Two strictly correlated electrons in a triple dot

In the continuous plane, the density ρ is a sum of normalized Gaussians ∝ exp(−a|r − R|²) with centres R on the z axis: weight 0.8 with a = 1 at z = 0, weight 0.4 with a = 2 at z = 2.5 and weight 0.8 with a = 4 at z = 5. At distance d the two electrons repel with 1/d. V is the least mean repulsion of any plan, a joint distribution of their positions with density ρ.

Bounds on V are rounded outwards (lower ones down, upper ones up). Percentages come from the printed numbers.

Let s be the distance from the z axis. Each electron has ⟨z⟩ = 2.5, a variance of 5.30 in z, and ⟨s²⟩ = 0.300. The mean d² is at most 4(5.30 + 0.300), which would need a fixed centre of mass. As 1/d is falling and convex in d², V ≥ 0.2112, which misses by 11% of V (in percentages, the best upper bound below stands for V). Independent electrons would repel by 0.873 (uncertified).

Putting them on opposite sides of the axis keeps ρ and maximizes d² = (z − z′)² + (s + s′)², which leaves a transport problem in the half-plane of (z, s). On a mesh, a plan that pairs cells gives an upper bound. A bilinear Kantorovich potential with u(r) + u(r′) ≤ 1/d everywhere gives V ≥ ∫ρu. Both allow for the curvature of 1/d, at most 2/d³, inside the cells, and for the density beyond the mesh.
cells | V ≥ | V ≤ | gap/V | time
18×6 | 0.2249 | 0.2386 | 5.8% | 0.2 s
30×10 | 0.23473 | 0.23744 | 1.1% | 0.5 s
48×16 | 0.23619 | 0.23699 | 0.34% | 2 s
72×24 | 0.23649 | 0.23691 | 0.18% | 28 s
108×36 | 0.236647 | 0.236831 | 0.078% | 250 s

Moving the dots, with their shapes fixed (72×24 cells):
centres | V ≥ | V ≤
0, 0.625, 1.25 | 0.6153 | 0.6178
0, 1.25, 2.5 | 0.4148 | 0.4160
0, 3.75, 7.5 | 0.1654 | 0.1657

The rest is uncertified, from the finest mesh. For an electron at a given z, the table has the density per unit length, the mean number to its left, its partner's mean position and distance, u on and off the axis, and half the Hartree potential on the axis, which an independent partner would give. Only the potentials' slopes are comparable.
z | per length | number to the left | partner's z | distance | u, s = 0 | u, s = 0.4 | ½v_H
−1 | 0.17 | 0.06 | 2.8 | 3.9 | 0.035 | 0.033 | 0.58
−0.5 | 0.35 | 0.19 | 4.0 | 4.7 | 0.062 | 0.061 | 0.77
0 | 0.45 | 0.40 | 4.7 | 4.8 | 0.082 | 0.081 | 0.87
0.5 | 0.35 | 0.61 | 5.0 | 4.6 | 0.104 | 0.103 | 0.82
1 | 0.17 | 0.74 | 5.1 | 4.3 | 0.130 | 0.128 | 0.70
1.5 | 0.09 | 0.80 | 5.2 | 3.8 | 0.161 | 0.158 | 0.66
2 | 0.20 | 0.86 | 5.3 | 3.4 | 0.199 | 0.196 | 0.75
2.5 | 0.32 | 1.00 | 2.7 | 3.8 | 0.243 | 0.239 | 0.83
3 | 0.19 | 1.14 | −0.7 | 3.9 | 0.215 | 0.211 | 0.74
3.5 | 0.04 | 1.19 | −0.5 | 4.2 | 0.184 | 0.182 | 0.63
4 | 0.02 | 1.20 | −0.5 | 4.6 | 0.159 | 0.157 | 0.68
4.5 | 0.33 | 1.26 | −0.3 | 4.9 | 0.138 | 0.136 | 1.11
5 | 0.90 | 1.60 | 0.5 | 4.6 | 0.118 | 0.115 | 1.58
5.5 | 0.33 | 1.94 | 2.2 | 3.3 | 0.086 | 0.082 | 1.06

The plan has a correlation coefficient of −0.67 along the axis and −0.83 across it. Its mean d² is 18.84, against the limit of 22.4, and d has mean 4.303 and spread 0.57. With 1.20 electrons below z = 3.75, both lie on one side of it with probability 0.20; the least possible is 0.20, and independence gives 0.52.